Boundary terms in a cluster bound for the periodic Anderson model on the anisotropic triangular lattice at n = 2

Spin-½ electrons move on an infinite two-dimensional lattice. Each site i also has a second orbital, labelled i′. The bond vectors, in the lattice basis, are of two types:
  α (sides): (1,0), (0,1), with t = 1
  β (one diagonal): (1,1), with t = 0.5
Each site has six bonds.

  H = −Σ_bonds t T_ij + Σ_sites [U₂ d_i′ + ε′ n_i′ − v T_ii′],

with T_ij = Σ_σ (c†_iσ c_jσ + h.c.), n_i = n_i↑ + n_i↓ and d_i = n_i↑ n_i↓. Here U₂ = 6, ε′ = −3 and v = 1. There are n = 2 electrons per site, and e is the ground-state energy per site.

Take the cluster 00 01 11, with sites numbered 1 to 3 in that order. Sites are named by position, so 10 is the site at (1,0). Which equalities between the means of equivalent operators raise its lower bound on e most, starting from equal weights?

Bounds are rounded outwards (lower ones down, upper ones up). Gaps and percentages come from the printed numbers.

Averaging a ground state over the lattice's symmetries keeps its energy and gives equivalent terms equal means. So if a cluster operator h has the same total coefficient, for each type of term, as one cell of H − μ Σ (n_i + n_i′), then e − 2μ = ⟨h⟩, which is at least the lowest level λ of h over all sectors of particle number and Sᶻ. Each bound has its own best μ, and a cluster's means refer to a mixture of the lowest states of h with the right density. The cluster has the bonds α 12 23, β 13. Equal weights give
  h = −(1/3)(T_11′ + T_22′ + T_33′) − (T_12 + T_23) − 0.5 T_13 + 2(d_1′ + d_2′ + d_3′) − (n_1′ + n_2′ + n_3′) − μ[(1/3)(n_1 + n_1′ + n_2 + n_2′ + n_3 + n_3′)],
and e ≥ −6.2945 at μ ≈ 1.57. The largest sector has 400 states. Some of the means that should agree are (uncertified)
  d_1′ 0.114, d_2′ 0.016;
  n_1′ 1.084, n_2′ 1.000;
  T_11′ 0.927, T_22′ 0.359;
  n_1 0.992, n_2 0.849.

Upper bounds come from trial states. Uncorrelated sites, filled at random so as to minimize just the on-site terms, have energy −4. A Hartree–Fock state in a quadrupled cell (local spins up to 0.46 per orbital, hardly any net spin) gives e ≤ −4.9683. Separate strips holding 11/15 of the bonds, in matrix-product states of bond dimension 50, give e ≤ −4.7756. A gap is the distance from a lower bound to −4.9683, relative to the energy −4 + 4.9683 = 0.9683 gained over the uncorrelated sites.

If operators F and G are equivalent in the lattice, a multiple of F − G may be added to h, and the best one forces ⟨F⟩ = ⟨G⟩. Below, operators are averaged over the permutations generated by (1 3). We write S_i for the spin at i, X_ij = Σ_σ (c†_iσ c_jσ + h.c.) n_i,−σ, Y_ij = Σ_σ (c†_iσ c_jσ + h.c.)(n_i,−σ − n_j,−σ)² and S_ij = ½ c†_i σ c_j + h.c. (σ being the Pauli matrices). For the five types of operator whose means disagree most, among simple ones on up to three orbitals, imposing just the most violated relation gives
  T_11′ − T_22′, with mean 0.568: e ≥ −6.1964;
  n_2′ T_11′ − n_1′ T_22′, with mean 0.540: e ≥ −6.2131;
  Y_11′ − Y_22′, with mean 0.512: e ≥ −6.1751;
  n_2 T_11′ − n_1 T_22′, with mean 0.455: e ≥ −6.2393;
  X_1′1 − X_2′2, with mean 0.446: e ≥ −6.2170.
Each step below makes such trials and keeps the best, reoptimizing all coefficients. An arrow is a translation, and ~ another symmetry.
step | F | G | their sites | ⟨F⟩, ⟨G⟩ before | both after | lower bound | its rise as a share of the starting gap
1 | Y_11′ | Y_22′ | 00 → 01 | 0.711, 0.199 | 0.525 | −6.1751 | 9.0%
2 | S_2·S_2′ | S_1·S_1′ | 01 → 00 | −0.110, −0.280 | −0.082 | −6.1248 | 3.8%
3 | X_1′1 | X_2′2 | 00 → 01 | 0.407, 0.224 | 0.476 | −6.1172 | 0.6%
4 | n_2′ T_12 | n_1′ T_12 | 01 00 ~ 00 01 | 1.350, 1.305 | 1.312 | −6.1137 | 0.3%
5 | T_11′ | T_22′ | 00 → 01 | 0.775, 0.733 | 0.762 | −6.1124 | 0.1%
6 | S_1′·S_22′ | S_2′·S_11′ | 00 01 ~ 01 00 | 0.0001, −0.054 | −0.012 | −6.1106 | 0.1%
7 | S_1′·S_12′ | S_2′·S_1′2 | 00 01 ~ 01 00 | 0.187, 0.155 | 0.103 | −6.1103 | 0.02%
8 | S_2′·S_12 | S_1′·S_12 | 01 00 ~ 00 01 | 0.083, 0.059 | 0.075 | −6.1094 | 0.1%
9 | d_1 | d_2 | 00 → 01 | 0.221, 0.197 | 0.203 | −6.1089 | 0.04%
10 | n_2 S_1·S_2′ | n_1 S_1′·S_2 | 01 00 ~ 00 01 | −0.006, −0.031 | −0.027 | −6.1079 | 0.1%
11 | X_21′ | X_12′ | 01 00 ~ 00 01 | −0.059, −0.085 | −0.059 | −6.1072 | 0.1%
12 | X_2′1 | X_1′2 | 01 00 ~ 00 01 | −0.044, −0.059 | −0.063 | −6.1062 | 0.1%
13 | n_2 T_11′ | n_1 T_22′ | 01 00 ~ 00 01 | 0.714, 0.674 | 0.693 | −6.1049 | 0.1%
14 | d_2′ | d_1′ | 01 → 00 | 0.109, 0.101 | 0.109 | −6.1001 | 0.4%
15 | n_2′ T_1′2 | n_1′ T_12′ | 01 00 ~ 00 01 | −0.151, −0.174 | −0.166 | −6.0986 | 0.1%

At step 2 the largest mismatch, 0.182 between S_1′·S_12′ and S_2′·S_1′2, would have gained 0.0192, against 0.0503 for the one kept. Steps 1, 2, 3, 4, 6, 7, 8, 9, 10, 11, 12, 13 and 15 bring in operators that h did not contain. Rounded to three decimals, the final certificate, at μ = 1.46, adds to h
  0.007(Y_11′ − Y_22′) + 0.215(S_2·S_2′ − S_1·S_1′) + 0.35(X_1′1 − X_2′2) − 0.214(n_2′ T_12 − n_1′ T_12) + 0.181(T_11′ − T_22′) + 0.006(S_1′·S_22′ − S_2′·S_11′) + 0.171(S_1′·S_12′ − S_2′·S_1′2) + 0.352(S_2′·S_12 − S_1′·S_12) + 0.005(d_1 − d_2) + 0.134(n_2 S_1·S_2′ − n_1 S_1′·S_2) + 0.141(X_21′ − X_12′) + 0.332(X_2′1 − X_1′2) + 0.058(n_2 T_11′ − n_1 T_22′) + 1.218(d_2′ − d_1′) + 0.128(n_2′ T_1′2 − n_1′ T_12′).
With 0, 1, 2, … electrons the lowest levels are about 0.00, −2.35, −4.80, −6.35, −7.79, −9.019, −9.019, −9.019, −9.019, −8.984, −8.92, −8.02, −5.84. The proved minimum gives e ≥ −9.0191 + 1.46 × 2 = −6.0991. A separate certificate, not shown, has less rounded coefficients, and its own minimum over all particle numbers gives −6.0986.

Optimizing the weights of H's terms imposes 4 relations and gives −6.1236. Whole families (on any orbitals, primed or not), with P_ij = c†_i↑ c†_i↓ c_j↓ c_j↑ + h.c. and R_kij = c†_k↑ c†_k↓ (c_i↓ c_j↑ + c_j↓ c_i↑) + h.c., add to that:
family | more relations | lower bound | share of that gap closed
+ n_k S_i·S_j | 6 | −6.1089 | 1.3%
+ S_i·S_j | 2 | −6.1109 | 1.1%
+ d_k T_ij | 6 | −6.1148 | 0.8%
+ S_k·S_ij | 6 | −6.1168 | 0.6%
+ d_k S_i·S_j | 6 | −6.1176 | 0.5%
+ X_ij | 6 | −6.1179 | 0.5%
+ n_i d_j | 6 | −6.1205 | 0.3%
+ R_kij | 6 | −6.1213 | 0.2%
+ d_i d_j | 2 | −6.1215 | 0.2%
+ n_i n_j | 2 | −6.1220 | 0.1%
+ n_k T_ij | 6 | −6.1227 | 0.1%
+ n_k n_i n_j | 2 | −6.1230 | 0.1%
+ the families on up to two orbitals together | 24 | −6.1044 | 1.7%
+ the families on up to three orbitals together | 62 | −6.0953 | 2.4%
The first eight families' largest mismatches at the optimized weights are n_1′ S_2·S_2′ −0.157 against n_2′ S_1·S_1′ −0.264; S_2·S_2′ −0.155 against S_1·S_1′ −0.246; d_2 T_11′ 0.166 against d_1 T_22′ 0.137; S_1′·S_12′ 0.280 against S_2′·S_1′2 0.188; d_1 S_2·S_2′ −0.027 against d_2 S_1·S_1′ −0.054; X_2′1 −0.021 against X_1′2 −0.128; n_1′ d_2 0.213 against n_2′ d_1 0.193; R_122′ −0.026 against R_211′ −0.069.
The families P_ij, T_ij, d_i and Y_ij, with six relations in all, gain next to nothing alone and have no row. The last row took 6 s from a warm start, and the 15 chosen relations reach 98% of its gain over their starting point.

The gap 1.1270 of the best bound splits among the terms of H by the difference of their uncertified means:
term | coefficient per site | mean in the bound | in the best trial state | part of the gap
d_i′ | 6 | 0.1074 | 0.0391 | −0.410
n_i′ | −3 | 1.0846 | 1.0089 | 0.227
T_ii′ | −1 | 0.7439 | 0.5521 | 0.192
T_ij on α bonds | −2 | 1.1669 | 0.7336 | 0.867
T_ij on β bonds | −0.5 | 0.8165 | 0.3138 | 0.251

Result: −6.0953 ≤ e ≤ −4.9683, a gap of 116%. The lower bound comes from adding the families on up to three orbitals together, by a separate certificate that is not shown.